He⁺ in a slab of width 1.5 and in an electric field of 8: a lower bound from the local energy, built term by term

An electron moves at distance r from a nucleus of charge 2 fixed at the origin. An electric field of 8 is parallel to z. A hard wall confines it to −0.5 ≤ z ≤ 1. E is the ground-state energy. In atomic units
  H = −∇²/2 + V, with V = 8z − 2/r.
A large variational calculation gives E ≈ 0.14853 (computed). The task is to prove a lower bound without a basis set.

The configurations are |z| ≤ r with −0.5 ≤ z ≤ 1. The lowest state is unique and has no nodes, so it is a function of r and z. With Δ = ∇²,
  |∇r|² = 1, |∇z|² = 1, ∇r·∇z = z/r, Δr = 2/r, Δz = 0.

The local energy of φ = exp(−S) is
  W = Hφ/φ = V + ΔS/2 − |∇S|²/2.
For any state ψ of this form, integration by parts gives ⟨ψ|H − W|ψ⟩ = ∫|∇ψ − ψ∇φ/φ|²/2 ≥ 0, so E ≥ inf W (Barta's inequality). Here S must be finite inside the region. It may have cusps, but no kink across a surface, which would add a delta function to W. W is concave in the coefficients of S, so optimizing them is a convex problem with one constraint for each configuration, and only a few constraints are active. Adding a multiple of f to S changes W at the rate Δf/2 − ∇S·∇f. It can raise the best bound by at most its coefficient times the sum of these rates, weighted by the active constraints' Lagrange multipliers. Limits are for ε → 0⁺. Where W diverges, the constraint is that its leading coefficient is not negative, and the rates are those of that coefficient. The rates use the printed coefficients. Multipliers and optimized values are only computed. The multipliers add up to 1, apart from those where W diverges, and negligible ones are left out. “Proved” means that W ≥ the bound, with its denominators cleared, was verified rigorously for all configurations by Bernstein subdivision. Proved bounds are rounded down, and the gaps and their percentages come from the bounds and E as printed.

Start with S = αr + βz + γ ln(0.5 + z) + δ ln(1 − z), for which
  W = (α − 2)/r − α²/2 + 8z − δ/(2(1 − z)²) − γ/(2(0.5 + z)²) − (β − δ/(1 − z) + γ/(0.5 + z))²/2 − αz(β − δ/(1 − z) + γ/(0.5 + z))/r.
With δ = 0, γ = −0.7, β = 1.71 and α = 2.18, E ≥ −1.07 is proved, which leaves a gap of 1.2 to the computed E.
At the optimum, the active constraints are:
  (1) r = 0.275, z = 0.275 (along +z): multiplier 0.48
  (2) r = 0.274, z = −0.274 (along −z): multiplier 0.4
  (3) r = 1/ε + 0.03, z = −0.03 (far away, at 90° to +z): multiplier 0.12
  (4) r = 1, z = 1 − ε (at the wall, along +z): ε²W → −δ²/2 − δ/2, multiplier 0.46
Constraint (1) lies on r = z, where
  W = (α − 2)/z + 8z − δ/(2(1 − z)²) − γ/(2(0.5 + z)²) − (α + β − δ/(1 − z) + γ/(0.5 + z))²/2.

Each new term comes from a scan of simple ones, with constants sized from the variational wave function. Every candidate in turn is added, with all the coefficients roughly optimized, and one is picked by how much of the gap it closes, with a penalty for a long Δf. The other candidates shown are sampled afterwards, favouring those that gain, but leaving out any that beat it or nearly tie. Pairs of the candidates shown are tried too, though some may be skipped. A pair is kept only if it looks clearly better than those tried that include the term picked and have no tiny coefficient. The search also tries dropping a term that it added earlier, or changing any constant in it. These tries are reported only when they are adopted.

Round 1. About 55 candidates are tried for a term ηf, including these:
  f = z⁴/(2 + r)², Δf = 12z²/(2 + r)² − 20z⁴/(r(2 + r)³) + 6z⁴/(2 + r)⁴.
  f = z², Δf = 2.
  f = z²/(0.3 + r²), Δf = 2/(0.3 + r²) − 14z²/(0.3 + r²)² + 8r²z²/(0.3 + r²)³.
  f = z⁴/(0.2 + r)², Δf = 12z²/(0.2 + r)² − 20z⁴/(r(0.2 + r)³) + 6z⁴/(0.2 + r)⁴.
With all the coefficients optimized again:
  f | rates at (1), (2), (3), (4) | weighted sum | best η | bound
  z⁴/(2 + r)² | 0.026, 0.017, 0, 0 | 0.019 | 3.3 | −0.98
  z² | −0.64, −0.95, 1.0, 0 | −0.57 | −0.94 | −0.76
  z²/(0.3 + r²) | −4.2, −4.8, 0, 0 | −3.9 | −0.25 | −0.35
  z⁴/(0.2 + r)² | −0.37, −0.52, 0, 0 | −0.39 | −0.63 | −0.88
Keep z²/(0.3 + r²), so that S = αr + βz + γ ln(0.5 + z) + δ ln(1 − z) + ηz²/(0.3 + r²).
With η = −0.26, δ = −0.4, γ = −1, β = 1.78 and α = 2.16, E ≥ −0.37 is proved, which leaves a gap of 0.52.
At the optimum, the active constraints are:
  (1) r = 0.343, z = 0.086 (at 75° to +z): multiplier 0.81
  (2) r = 0.33, z = −0.33 (along −z): multiplier 0.16
  (3) r = 0.8, z = 0.8 (along +z): multiplier 0.03
  (4) r = 0.5, z = ε − 0.5 (at the wall, along −z): ε²W → −γ²/2 − γ/2, multiplier 0.097
Constraint (2) lies on r = −z, where
  W = (2 − α)/z + 8z − δ/(2(1 − z)²) − γ/(2(0.5 + z)²) + η/(0.3 + z²) − 7ηz²/(0.3 + z²)² + 4ηz⁴/(0.3 + z²)³ − (α − β + δ/(1 − z) − γ/(0.5 + z) − 2ηz/(0.3 + z²) + 2ηz³/(0.3 + z²)²)²/2.

Round 2. About 50 candidates are tried for a term ζf, including these:
  f = 1/(2 + r − z), Δf = −2/(r(2 + r − z)²) + 4/(2 + r − z)³ − 4z/(r(2 + r − z)³).
  f = z²/r, Δf = 2/r − 4z²/r³.
  f = z/(0.2 + r), Δf = 2z/(0.2 + r)³ − 4z/(r(0.2 + r)²).
  f = rz, Δf = 4z/r. It makes ε²W → −ζ²/2 at r = 1/ε, z = 0, so ζ = 0.
  f = z⁴, Δf = 12z².
  f = z³/r², Δf = 6z/r² − 10z³/r⁴.
One more from the sample is left out, because its weighted sum of rates is unreliable.
With all the coefficients optimized again:
  f | rates at (1), (2), (3), (4) | weighted sum | best ζ | bound
  1/(2 + r − z) | −0.18, 1.4, −0.31, 0 | 0.069 | 0.44 | −0.33
  z²/r | 2.2, −8.7, −6.3, 0 | 0.20 | no gain (meaning under about 1% of what is left to gain)
  z/(0.2 + r) | −2.2, 8.9, −2.2, 0 | −0.42 | no gain
  z⁴ | 0.042, −0.16, −6.5, 0 | −0.19 | −0.74 | −0.24
  z³/r² | 1.9, 12, −7.5, 0 | 3.2 | 0.017 | −0.33
Keep z⁴, so that S = αr + βz + γ ln(0.5 + z) + δ ln(1 − z) + ηz²/(0.3 + r²) + ζz⁴.
With ζ = −0.8, η = −0.36, δ = −1, γ = −1, β = 1.17 and α = 2.18, E ≥ −0.25 is proved, which leaves a gap of 0.40.
At the optimum, the active constraints are:
  (1) r = 0.355, z = 0.076 (at 78° to +z): multiplier 0.75
  (2) r = 0.3, z = −0.3 (along −z): multiplier 0.18
  (3) r = 0.69, z = 0.49 (at 45° to +z): multiplier 0.06
  (4) r = 0.68, z = 0.68 (along +z): multiplier 0.01
  (5) r = 0.5, z = ε − 0.5 (at the wall, along −z): ε²W → −γ²/2 − γ/2, multiplier 0.89
  (6) r = 1, z = 1 − ε (at the wall, along +z): ε²W → −δ²/2 − δ/2, multiplier 0.26

Round 3. About 50 candidates are tried for a term κf, including these:
  f = ln(0.1 + r²), Δf = 6/(0.1 + r²) − 4r²/(0.1 + r²)².
  f = z²/r.
  f = z/(2 + r), Δf = 2z/(2 + r)³ − 4z/(r(2 + r)²).
  f = 1/(2 + r + z), Δf = −2/(r(2 + r + z)²) + 4/(2 + r + z)³ + 4z/(r(2 + r + z)³).
  f = 1/(0.2 + r + z), Δf = −2/(r(0.2 + r + z)²) + 4/(0.2 + r + z)³ + 4z/(r(0.2 + r + z)³).
  f = ln(1 + r²), Δf = 6/(1 + r²) − 4r²/(1 + r²)².
With all the coefficients optimized again:
  f | rates at (1), (2), (3), (4), (5), (6) | weighted sum | best κ | bound
  ln(0.1 + r²) | 1.2, −4.1, −5.6, −8.2, 0, 0 | −0.26 | −0.026 | −0.24
  z²/r | 2.3, −8.1, −2.6, −5.8, 0, 0 | 0.053 | no gain
  z/(2 + r) | −0.403, 2.14, −1.06, −1.46, 0, 0 | 0.0048 | no gain
  1/(2 + r + z) | 0.22, −0.83, 0.58, 0.75, 0, 0 | 0.058 | 0.36 | −0.23
  1/(0.2 + r + z) | 10, −83, 3.8, 4.0, 0, 0 | −7.2 | −0.011 | −0.21
  ln(1 + r²) | 1.0, −0.0020, −1.5, −2.4, 0, 0 | 0.64 | 0.24 | −0.11
Keep ln(1 + r²), so that S = αr + βz + γ ln(0.5 + z) + δ ln(1 − z) + ηz²/(0.3 + r²) + ζz⁴ + κ ln(1 + r²).
With κ = 0.24, ζ = −0.7, η = −0.38, δ = −0.99, γ = −1, β = 1.132 and α = 2.026, E ≥ −0.12 is proved, which leaves a gap of 0.27.

So far, S = 2.026r + 1.132z − ln(0.5 + z) − 0.99 ln(1 − z) − 0.38z²/(0.3 + r²) − 0.7z⁴ + 0.24 ln(1 + r²)
gives E ≥ −0.12. The gap is 22% of the first one. Optimized, all the terms give −0.11, and leaving out one that was added earlier would give:
  without z²/(0.3 + r²): −0.82
  without z⁴: −0.26

The search went further. Those steps are left out, as each gained little or was not proved, but they did lead to a better bound. The best one proved is E ≥ −0.11, which leaves a gap of 0.26, and comes from
  S = 2.04r + 1.17z − ln(0.5 + z) − 0.95 ln(1 − z) − 0.354z²/(0.3 + r²) − 0.5z⁴ + 0.22 ln(1 + r²) − 0.2z⁴/(0.2 + r)².